Rydberg blockade on a 22-site patch of the kagome lattice, at detuning Δ = 3

22 atoms sit on a triangular grid of spacing 1 (dots are empty):
 .   1   2   3   .
   4   .   5   .
 6   7   8   9  10
   .  11   .  12
13  14  15  16  17
  18   .  19   .
 .  20  21  22   .
A radius of 1.3 blockades 34 pairs. No such pair may be doubly excited. In units of half the Rabi frequency, H = −Σ σˣᵢ − Δk on the allowed configurations, where k counts excited atoms and Δ = 3. Bound the lowest energy E₀.

Bounds, including those on Hψ/ψ, ⟨k⟩ and the cliques' levels, are rounded outwards (lower ones down, upper ones up). Widths come from the printed bounds.

Keeping the blockade only inside the cliques {1}, {2,3,5}, {4,6,7}, {8}, {9,10,12}, {11,14,15}, {13}, {16,17}, {18,20}, {19,21,22} enlarges the space, which can only lower the energy. Each clique is then a superatom whose drive grows as √size, with lowest level −(3 + √(9 + 4×3))/2 > −3.792, −(3 + √(9 + 4×2))/2 > −3.562 and −(3 + √(9 + 4×1))/2 > −3.303, so E₀ ≥ −5×3.792 − 2×3.562 − 3×3.303 = −35.993.

Off-diagonal elements are ≤ 0, so E₀ ≥ min Hψ/ψ for any ψ > 0 (Barta). The N(k) configurations with k excitations leave at most F(k) atoms free to be excited. Take ψ = 1.64ᵏ. Then Hψ/ψ (last column) is lowest for an excited set that leaves the most free:
k | N | such a set | its free atoms | F | −k/1.64 − 3k − 1.64F ≥
0 | 1 | {} | {1…22} | 22 | −36.08
1 | 22 | {1} | {3,5…22} | 19 | −34.77
2 | 197 | {1,3} | {6…22} | 17 | −35.1
3 | 930 | {1,3,6} | {8…22} | 15 | −35.43
4 | 2506 | {1,3,6,8} | {10,12…22} | 12 | −34.12
5 | 3906 | {1,3,6,8,10} | {13…22} | 10 | −34.45
6 | 3430 | {1,3,6,8,10,17} | {13,14,15,18…22} | 8 | −34.78
7 | 1607 | {1,3,6,8,10,13,17} | {15,19,20,21,22} | 5 | −33.47
8 | 369 | {1,3,6,8,10,13,15,17} | {20,21,22} | 3 | −33.8
9 | 36 | {1,3,6,8,10,13,15,17,20} | {22} | 1 | −34.13
10 | 1 | {1,3,6,8,10,13,15,17,20,22} | {} | 0 | −36.1
So this ψ gives E₀ ≥ −36.10. From above, ψ = 8.6ᵏ weights the rows by N×73.96ᵏ, mostly k = 8 (4.3%), k = 9 (31.2%) and k = 10 (64.2%). The unrounded weights give ⟨k⟩ ≥ 9.5931, so E₀ ≤ −(3 + 2/8.6)⟨k⟩ ≤ −31.01.

Now let ψ be any function of k. Barta gives E₀ ≥ −34.2 if every ratio r(k) = ψ(k+1)/ψ(k) has F(k)r(k) ≤ 34.2 − 3k − k/r(k−1). Rounding each down:
  r(0) = 34.2/22 → 1.554
  r(1) = (34.2 − 3 − 1/1.554)/19 → 1.608
  r(2) = (34.2 − 6 − 2/1.608)/17 → 1.585
  r(3) = (34.2 − 9 − 3/1.585)/15 → 1.553
  r(4) = (34.2 − 12 − 4/1.553)/12 → 1.635
  r(5) = (34.2 − 15 − 5/1.635)/10 → 1.614
  r(6) = (34.2 − 18 − 6/1.614)/8 → 1.56
  r(7) = (34.2 − 21 − 7/1.56)/5 → 1.742
  r(8) = (34.2 − 24 − 8/1.742)/3 → 1.869
  r(9) = (34.2 − 27 − 9/1.869)/1 → 2.384
and finally 34.2 − 30 − 10/2.384 ≈ 0.0054 ≥ 0. This is a tridiagonal eigenproblem with squared off-diagonals (k+1)F(k) = 22, 38, 51, 60, 60, 60, 56, 40, 27, 10. Rayleigh's upper bound replaces F(k) by its mean (k+1)N(k+1)/N(k), giving 22, 2²×197/22 ≈ 35.8, 3²×930/197 ≈ 42.5, 4²×2506/930 ≈ 43.1, 5²×3906/2506 ≈ 39.0, 6²×3430/3906 ≈ 31.6, 7²×1607/3430 ≈ 23.0, 8²×369/1607 ≈ 14.7, 9²×36/369 ≈ 7.90, 10²×1/36 ≈ 2.78.

Or each excited atom brings its own factor:
atoms | neighbours | factor | true occupation ≈
1, 20 | 1: {2,4} | 2.78 | 0.91
3, 22 | 3: {2,5} | 2.71 | 0.91
6, 13 | 6: {4,7} | 2.75 | 0.91
10, 17 | 10: {9,12} | 2.74 | 0.91
2, 21 | 2: {1,3,5} | 0.49 | 0.001
4, 18 | 4: {1,6,7} | 0.49 | 0.001
5, 19 | 5: {2,3,8,9} | 0.62 | 0.001
7, 14 | 7: {4,6,8,11} | 0.4 | 0.001
8, 15 | 8: {5,7,9,11} | 2.68 | 0.91
9, 16 | 9: {5,8,10,12} | 0.62 | 0.001
11 | 11: {7,8,14,15} | 0.79 | 0.001
12 | 12: {9,10,16,17} | 0.27 | 0.001
Of the 13,005 configurations, none is worse than the first of these three:
  {1,3,7,9,14,16,20,22} excited, none free: −24 − 2/2.78 − 2/2.71 − 2/0.4 − 2/0.62 ≥ −33.684
  {1,3,7,9,14,17,19,20} excited, none free: −24 − 2/2.78 − 1/2.71 − 2/0.4 − 2/0.62 − 1/2.74 ≥ −33.680
  {1,3,6,9,11,13,16,20,22} excited, none free: −27 − 2/2.78 − 2/2.71 − 2/2.75 − 2/0.62 − 1/0.79 ≥ −33.677
So E₀ ≥ −33.684, against −36.10 with one factor.

Barta's and Rayleigh's bounds, each optimized separately, with parameters counted after symmetry and widths relative to the 3.0534 that driving provably gains below −30:
  ψ(k), from the two tridiagonal eigenvalues (10 parameters): [−34.1981, −31.0806], 102%
  a factor per excited atom (12 parameters): [−33.6567, −33.0523], 20%
  × a function of k (21 parameters, 0.2 s): [−33.2362, −33.0525], 6.0%
  × a factor per free atom (30 parameters, 1 s): [−33.0625, −33.0533], 0.30%
  × pair factors at distance 2 in the blockade graph (48 parameters, 2 s): [−33.0601, −33.0533], 0.22%
  eigenvector (all 13,005 configurations): [−33.0535, −33.0534]

Eigenvectors also give E₀ ≥ −30.7878 at Δ = 2.75 and −35.3491 at 3.25. By concavity in Δ, the ground state's ⟨k⟩ lies between 4(33.0534 − 30.7878) = 9.0624 and 4(35.3491 − 33.0534) = 9.1828. So a measurement finds the one maximum independent set with probability ≥ ⟨k⟩ − 9 ≥ 0.0624 (numerically 0.40).